Saturation field of competing exchange on the stacked triangular lattice, J = (1, −1)

Spins 1/2 sit on the infinite stacked triangular lattice (identical layers directly above each other). Its 3D cell has one site (A), and A(1,0,0) is A shifted by (1,0,0) cells. Each cell's four bonds form two symmetry classes:
class 1, J₁ = 1: A–A(1,0,0), A–A(0,1,0), A–A(1,−1,0) (in a layer, making sheets)
class 2, J₂ = −1: A–A(0,0,1) (between layers, making chains)
H = Σ J Sᵢ·Sⱼ − h Σ Sᶻᵢ counts each bond once, with ħ = 1. Bound h*, the least h at which the fully polarized state is a ground state.

Bounds are rounded outwards (lower ones down, upper ones up), and a tiny safety margin can shift even round values. Gaps come from the printed bounds.

Let p₁, p₂ average the singlet projector Π = 1/4 − S·S by class, and n average ν = 1/2 − Sᶻ. A cell's energy exceeds the polarized state's by −3p₁ + p₂ + hn. Since 0 ≤ Πᵢⱼ ≤ νᵢ + νⱼ, and the antiferromagnetic couplings sum to 6 at A, h* ≤ 6.

Give a magnon, or one flipped spin, the amplitudes u = 1 on A, changing sign with each step along the second axis. A bond's Π is then (Δu)²/2, and by class Σ(Δu)² is 2 × 2² = 8 and 0. So h* ≥ 8/(2 × 1) = 4.

This optimized state lies below the polarized one for h under its entry, by interval arithmetic.
state | h* ≥
one magnon, with Bloch phases (120°, −120°, 0°) per cell | 4.500
A search for compact bound states of two, three or four magnons found none that beats one magnon.

Spread the coefficients of −3p₁ + p₂ + hn over a cluster to make an operator W, perhaps with added terms whose weights cancel over equivalent places. If W ≥ 0, then summing its symmetry copies shows that no state lies below the polarized one, so h* ≤ h. Here is one of 6 clusters tried with tuned weights, the best trade-off of bound and simplicity in its size range:
I, a class-2 bond with three of its 14 neighbours: A, A(0,0,1), A(−1,0,0), A(0,−1,0), A(−1,1,0)
The table has the best h at which a search by Newton's method certified each, to 0.001, with the number of free weights in brackets.
cluster | sites | equal weights | tuned weights | added pair terms | added three-site terms | gap relative to 4.500 | seconds
I | 5 | 6.001 | 4.501 (5) | 4.501 (11) | 4.501 (21) | 0.022% | 0.4

At h = 4.51, number the sites of I from 1 to 5 and share out these weights evenly:
Π, class 1, total −3: −1 over 1–3; −1 over 1–4, 1–5; −1 over 3–4, 3–5
Π, class 2, total 1: 1 over 1–2
ν, total 4.51: 1.502 over 1; 0.002 over 2; 1.502 over 3; 1.504 over 4, 5
With 1 to 5 flipped spins, W's lowest levels are 0.0020, 0.13, 0.62, 1.7, 4.5. Interval Cholesky factorization proves W ≥ 0.0019 outside the polarized state, where it vanishes, so h* ≤ 4.51. The table's 4.501 comes from a separate certificate at that h, with the weights tuned to seven decimals.

The best upper bound is the table's entry for I with tuned weights, whose certificate isn't printed. So 4.500 ≤ h* ≤ 4.501. The two sides are only 0.001 apart.